Is there a complete gap above band 4 of a hexagonal lattice with plane group p3m1?

An atom in the infinite continuum has H = −∇² + V with

V = 5 [sin(3x − 2y) − sin(3x − y) + sin(2x − 3y) − sin(2x + y) − sin(x − 3y) + sin(x + 2y)].

The coordinates are the phases bᵢ·r of the cell's reciprocal basis, so ∇² = ∂x² + ∂x∂y + ∂y², with energies in units of ħ²b₁²/2m. Reciprocal vectors G = (h, j) have integer entries, and |G|² = h² + hj + j². Bound Δ = min E₅(k) − max E₄(k), over the whole Brillouin zone of the primitive cell.

Bounds are rounded outwards (lower ones down, upper ones up), and squared distances are rounded up. Percentages and bounds on Δ come from the printed numbers, unless marked “before rounding” or “by slope”.

Term by term V ≥ −(5×6) = −30, and subdividing the cell proves V ≥ v = −26. Treated as separate oscillators (uncertified), the wells give Δ ≈ 2.3.

well at (in units of π) | per primitive cell | V | curvatures κ | quanta √(2κ) | lowest level
(2/3, 4/3) | 1 | −26.0 | 90.9, 90.9 | 13.5, 13.5 | −12.5
(1.10, 0.20) | 3 | −16.4 | 15.0, 100 | 5.48, 14.1 | −6.6
(0.25, 0.51) | 3 | −14.2 | 46.7, 52.4 | 9.66, 10.2 | −4.3

Symmetry and time reversal leave 1/12 of the zone, a triangle with corners Γ = (0, 0), M = (1/2, 0) and K = (1/3, 1/3), where |k|² ≤ 1/3. Plane waves up to a cutoff give upper bounds. On the rest H(k) ≥ d(G) = (|G| − |k|max)² − 26. If every d exceeds −5.1, subtracting Σ V|G⟩⟨G|V/(d + 5.1) over them (Schur) gives a lower matrix, whose levels below −5.1 are lower bounds at every k. Where a coarse search puts the edges, the two matrices give:

G² up to | waves | least d | E₄ at K | E₅ at (4/15, 4/15)
3 | 13 | (√4 − 0.577)² − 26 ≈ −24.0 | ≤ −0.66, no lower bound | ≤ −0.63, no lower bound
4 | 19 | (√7 − 0.577)² − 26 ≈ −21.7 | ≤ −2.60, no lower bound | ≤ −1.91, no lower bound
13 | 55 | (√16 − 0.577)² − 26 ≈ −14.3 | ≤ −6.30, no lower bound | ≤ −4.69, no lower bound
27 | 97 | (√28 − 0.577)² − 26 ≈ −3.8 | [−18.01, −7.13] | [−17.56, −5.16]
49 | 187 | (√52 − 0.577)² − 26 ≈ 18.0 | [−7.361, −7.335] | [−5.2443, −5.2387]
81 | 301 | (√84 − 0.577)² − 26 ≈ 47.8 | [−7.34767, −7.34719] | [−5.24134, −5.24127]

With 301 waves, the symmetry points and corners show that Δ ≤ −5.24 + 7.35 = 2.11:

k | levels for V = 0 | lower bands, roughly | E₄ | E₅
Γ | 0, 1 (×6) | −13.4, −7.4, −7.3 | [−7.35, −7.34] | [−5.24, −5.23]
M | 1/4 (×2), 3/4 (×2), 7/4 (×4) | −13.4, −7.4, −7.3 | [−7.35, −7.34] | [−5.25, −5.24]
K | 1/3 (×3), 4/3 (×3) | −13.4, −7.4, −7.3 | [−7.35, −7.34] | [−5.25, −5.24]

In between, use that H(k) − |k|² is affine in k. Cut the domain into six cells and freeze the four lowest states of each centre. Their top Ritz value is at least E₄ and convex in k, so the corners prove E₄ ≤ −7.31:

corners | top Ritz value there
Γ, (1/4, 0), (1/12, 1/12) | −7.32, −7.32, −7.34
(1/12, 1/12), (1/4, 0), (1/6, 1/6) | −7.33, −7.33, −7.33
(1/6, 1/6), (1/3, 1/12), K | −7.32, −7.33, −7.31
(1/4, 0), (1/3, 1/12), (1/6, 1/6) | −7.33, −7.33, −7.33
(1/4, 0), M, (1/3, 1/12) | −7.32, −7.32, −7.34
(1/3, 1/12), M, K | −7.33, −7.32, −7.31

For E₅, cut the domain afresh, and in each cell add to the lower matrix a large multiple of the projector on the centre's four lowest states. That has rank four, so the least eigenvalue μ is still at most E₅. For any point c, μ − |k − c|² is concave in k, so its least value at the corners bounds the whole cell. With rounded entries this gives E₅ ≥ −5.27:

corners | μ there | c | squared distance to c | least difference
Γ, (1/4, 0), (1/6, 1/6) | −5.24, −5.24, −5.24 | (0.08, 0.08) | 0.02, 0.03, 0.03 | −5.27
(1/6, 1/6), (1/3, 1/12), (1/4, 1/4) | −5.24, −5.25, −5.25 | (0.29, 0.17) | 0.02, 0.01, 0.01 | −5.26
(1/4, 0), M, (1/6, 1/6) | −5.24, −5.25, −5.24 | (0.35, 0.07) | 0.03, 0.02, 0.03 | −5.27
(1/4, 1/4), (1/3, 1/12), K | −5.25, −5.25, −5.25 | (0.33, 0.21) | 0.01, 0.02, 0.02 | −5.27
(1/3, 1/12), (5/12, 1/6), K | −5.25, −5.25, −5.25 | (0.33, 0.21) | 0.02, 0.01, 0.02 | −5.27
(1/3, 1/12), M, (5/12, 1/6) | −5.25, −5.25, −5.25 | (0.42, 0.08) | 0.01, 0.01, 0.01 | −5.26

Conversely, E₄ ≥ −7.34759 at Γ and E₅ ≤ −5.24156 at K, so Δ ≤ 2.10603. The slack is the distance to that, as a share of its size. Now bisect the worst cell repeatedly, each half keeping its parent's bound if that is better. Here the corner values and distances aren't rounded. For comparison, the last column uses only that √(E + 26) has slope at most 1 in k, with at least as many cells.

cells | max E₄ ≤ | min E₅ ≥ | Δ ≥ | slack | time | Δ ≥, by slope
1 + 1 | −7.21 | −5.33 | 1.88 | 11% | 0.2 s | −4.06
6 + 6 | −7.317 | −5.262 | 2.055 | 2.4% | 1.5 s | −0.86
24 + 24 | −7.339 | −5.246 | 2.093 | 0.62% | 6.8 s | 0.62
100 + 100 | −7.3453 | −5.2422 | 2.1031 | 0.14% | 30 s | 1.36
400 + 400 | −7.34678 | −5.24163 | 2.10515 | 0.042% | 120 s | 1.73

So 2.10515 ≤ Δ ≤ 2.10603, and the gap is complete. Before rounding, the cutoff's uncertainty in the two levels behind the upper bound makes up 45% of this interval. The cells that could still hold the edges are too spread out to locate them. The oscillator estimate is about 1.1 times the gap.

The same proof at other depths gives:

V scaled by | max E₄ | min E₅ | Δ
0.25 | [0.06, 0.07] | [0.22, 0.23] | [0.15, 0.17]
0.5 | [−2.01, −2.00] | [−1.27, −1.26] | [0.73, 0.75]
0.75 | [−4.56, −4.54] | [−3.11, −3.10] | [1.43, 1.46]
1 | [−7.34759, −7.34678] | [−5.24163, −5.24156] | [2.10515, 2.10603]